Temple's bound with a proved gap for decapentaene in the Hubbard model

The molecule is C₁₀H₁₂, with the SMILES C=CC=CC=CC=CC=C. Its 10 carbons, numbered in that order, have one π orbital each, and the nine bonds are 1–2–…–10. The Hamiltonian is H = −t Σ hᵢⱼ + U Σ nᵢ↑nᵢ↓, where hᵢⱼ = Σσ (c†ᵢσ cⱼσ + h.c.) hops along a bond. Here t = 1 and U = 0.5, so energies are in units of t.

With 10 π electrons and total spin 1, this finite lattice model has 29,700 multiplets, with energies E₀ ≤ E₁ ≤ …. We bound E₀ from both sides, using only products of the Hamiltonian with vectors.

Bounds are rounded outwards: lower ones (including Temple's ρ) down, and upper ones (the mean energies) up. Differences and percentages come from the printed numbers.

Temple's inequality says that a state with mean energy m and variance σ² gives E₀ ≥ m − σ²/(ρ − m), provided that m < ρ ≤ E₁. It follows from ⟨(H − E₀)(H − ρ)⟩ ≥ 0. A Ritz value for E₁ is an upper bound, so it can't serve as ρ. But the repulsion is positive, so no level Eⱼ falls as U grows, and at U = 0 all are known. The Hückel levels are ±1.91899, ±1.68251, ±1.30972, ±0.83083 and ±0.28463. Listing their occupations from the lowest up, the free triplets begin:

level | occupations | energy
E₀ | 222211 | −11.48410
E₁–E₂ | 2222101, 222121 | −10.93790
E₃–E₄ | 22221001, 221221 | −10.45901
E₅ | 2221201 | −10.39170
E₆–E₇ | 2222011, 222112 | −10.36864
E₈–E₉ | 222210001, 212221 | −10.08622
E₁₀–E₁₁ | 22212001, 2212201 | −9.91281
E₁₂–E₁₃ | 22220101, 221212 | −9.88975
E₁₄–E₁₅ | 2222100001, 122221 | −9.84974
E₁₆–E₁₈ | 2221111 | −9.82244
E₁₉–E₂₀ | 222120001, 2122201 | −9.54002

The free E₁ gives ρ = −10.938, but at U = 0.5 the best trial state has m = −10.348357, which is above it. So start from E₁₉ ≥ −9.541 and raise U in steps, with the start and the steps planned from the numerical low spectrum up to the final U. Eⱼ ≥ x means that at most j levels lie below x, so finding i of them in a window under x leaves at most j − i below the window, there and at all larger U. Residuals verify each value to 10⁻⁴ (0.5 s in all, without the planning).

U | known | eigenvalues found below that | conclusion
0.1 | E₁₉ ≥ −9.541 | −9.5735, −9.5735, −9.5824, −9.6016, −9.6205, −9.6411, −9.6591, −9.6658, −9.6841 | E₁₀ ≥ −9.685
0.15 | E₁₀ ≥ −9.685 | −9.7154, −9.7445 | E₈ ≥ −9.745
0.25 | E₈ ≥ −9.745 | −9.7520, −9.7861, −9.8244, −9.8450, −9.8955 | E₃ ≥ −9.896
0.4 | E₃ ≥ −9.896 | −9.9615, −10.0412 | E₁ ≥ −10.042

So ρ = −10.042 is valid at U = 0.5, whereas such a chain from E₈ or E₁₀ is estimated to end near −10.37 or −10.26. The trial states are Lanczos vectors grown from the free ground triplet, which has Σ⟨nᵢ↑nᵢ↓⟩ = 2×0.2183 + 2×0.2498 + 2×0.2274 + 2×0.2472 + 2×0.2392 = 2.3638, and so m ≈ −11.48410 + 0.5×2.3638. The tridiagonal matrix begins with −10.30, −5.31, −5.26, −2.75, −2.56 on its diagonal and 0.45, 1.58, 2.68, 3.94 beside it. Lehmann's bound is Temple's for the vector of the same Krylov space that makes it highest. Widths are shares of the 0.0464 that m gains in all.

Lanczos steps | m ≥ E₀ | σ² | ρ − m | Temple | width | Lehmann | width
0 | −10.302 | 0.200 | 0.260 | −11.08 | 1677% | −11.08 | 1677%
1 | −10.3421 | 0.0195 | 0.3001 | −10.408 | 142% | −10.402 | 129%
2 | −10.3463 | 0.00661 | 0.3043 | −10.369 | 49% | −10.362 | 34%
3 | −10.3474 | 0.00281 | 0.3054 | −10.3567 | 20% | −10.3531 | 12%
4 | −10.348012 | 0.001343 | 0.306012 | −10.3525 | 9.7% | −10.3504 | 5.1%
6 | −10.34829 | 0.000319 | 0.30629 | −10.3494 | 2.4% | −10.34882 | 1.1%
8 | −10.348349 | 0.000058 | 0.306349 | −10.34854 | 0.41% | −10.348448 | 0.21%
10 | −10.348357 | 0.0000059 | 0.306357 | −10.348377 | 0.043% | −10.348370 | 0.028%

Taking E₀ ≈ −10.348357, after one step the upper bound is off by 0.0063 and Temple's by 0.060. The inequality allows the admixed states to sit at ρ, 0.306 above E₀, while their typical excitation energy σ²/(m − E₀) is 0.0195/0.0063 ≈ 3.1. The numerical E₁ ≈ −9.827 in place of ρ would narrow Temple's last bracket by a factor of 1.70. Temple's last bound is −10.348377, and Lehmann's best gives −10.348370 ≤ E₀ ≤ −10.348357. This triplet is nondegenerate, with the next at least 0.306357 higher.